A conformal image of the disc, of degree 6

The region is the image of |z| < 1 under f = z + 3z²/8 + z³/4 + 3z⁴/16 + z⁵/20 + z⁶/24. Bound the lowest eigenvalue λ of the continuum −∇² with a hard wall.

Bounds are rounded outwards (lower ones down, upper ones up). Gaps and percentages come from the printed bounds.

Here f′ = 1 + 3z/4 + 3z²/4 + 3z³/4 + z⁴/4 + z⁵/4. As (1 − z)f′ = 1 − z/4 − z⁴/2 − z⁶/4 has a positive real part, f is close-to-convex and so one-to-one (Kaplan). Pulled back to the disc, with z = r exp(iθ), the problem is −∇²ψ = λ|f′|²ψ. The area is π(1 + 9/32 + 3/16 + 9/64 + 1/80 + 1/96) ≤ 1.63230π, so with j = 2.4048255…, Faber–Krahn gives λ ≥ j²/1.63230 ≥ 3.542. The trial state 1 − r² gives λ ≤ 1/(1/6 + 3/128 + 3/320 + 3/640 + 1/3360 + 1/5376) ≤ 4.887. The torsion function solves −∇²w₁ = |f′|² term by term:

source | term of w₁ | ∫source×w₁/π
1 | (1 − r²)/4 | 753/4480
9r²/16 | 9(1 − r⁴)/256 | 0.03288
9r⁴/16 | (1 − r⁶)/64 | 0.01689
9r⁶/16 | 9(1 − r⁸)/1024 | 0.01032
r⁸/16 | (1 − r¹⁰)/1600 | 0.00078
r¹⁰/16 | (1 − r¹²)/2304 | 0.00056
3r/2 × cos θ | 3(r − r³)/16 × cos θ | 349/8960
9r³/8 × cos θ | 3(r − r⁵)/64 × cos θ | 0.01513
9r⁵/8 × cos θ | 3(r − r⁷)/128 × cos θ | 0.00929
3r⁷/8 × cos θ | 3(r − r⁹)/640 × cos θ | 0.00210
r⁹/8 × cos θ | (r − r¹¹)/960 × cos θ | 0.00051
3r²/2 × cos 2θ | (r² − r⁴)/8 × cos 2θ | 0.01267
9r⁴/8 × cos 2θ | 9(r² − r⁶)/256 × cos 2θ | 0.00581
3r⁶/8 × cos 2θ | (r² − r⁸)/160 × cos 2θ | 0.00131
3r⁸/8 × cos 2θ | (r² − r¹⁰)/256 × cos 2θ | 0.00095
3r³/2 × cos 3θ | 3(r³ − r⁵)/32 × cos 3θ | 0.00452
3r⁵/8 × cos 3θ | 3(r³ − r⁷)/320 × cos 3θ | 0.00076
3r⁷/8 × cos 3θ | (r³ − r⁹)/192 × cos 3θ | 0.00055
r⁴/2 × cos 4θ | (r⁴ − r⁶)/40 × cos 4θ | 0.00032
3r⁶/8 × cos 4θ | (r⁴ − r⁸)/128 × cos 4θ | 0.00017
r⁵/2 × cos 5θ | (r⁵ − r⁷)/48 × cos 5θ | 1/8064

The last column adds up to m₁ ≤ 0.32268. The disc with the same torsional rigidity πm₁ has a lower level (Kohler-Jobin), so λ ≥ j²/√(8m₁) ≥ 3.5994. Iterate −∇²wₙ₊₁ = |f′|²wₙ exactly, with mₙ = ∫|f′|²wₙ/π and m₀ = area/π. Then wₙ has the energy m₂ₙ₋₁/m₂ₙ, an upper bound, and the variance m₂ₙ₋₂/m₂ₙ − (m₂ₙ₋₁/m₂ₙ)². From below, Payne–Rayner's (∫ψ)² ≥ (4π/λ)∫ψ² gives λ²ⁿ⁺¹ ≥ 4/m₂ₙ, and Temple can use λ₂ ≥ 7.08, twice Faber–Krahn's bound (Krahn–Szegő).

n | m₂ₙ₋₁ | m₂ₙ | variance | Payne–Rayner | Temple | upper | Temple's gap/upper | time so far
1 | 0.32267412 | 0.085573466 | 4.856 | 3.6022 | 2.303 | 3.771 | 39% | 3 ms
2 | 0.023437587 | 0.0064536199 | 0.071 | 3.6178 | 3.611 | 3.632 | 0.58% | 20 ms
3 | 0.0017787845 | 0.00049037303 | 0.002524 | 3.6206 | 3.62667 | 3.627411 | 0.020% | 80 ms

The best mixtures of the first two, three and four iterates put λ in [3.6181, 3.6280], [3.627208, 3.627241] and [3.627236, 3.627237]. Against the last upper bound, Faber–Krahn is 2.3% too low, and Kohler-Jobin 0.77%.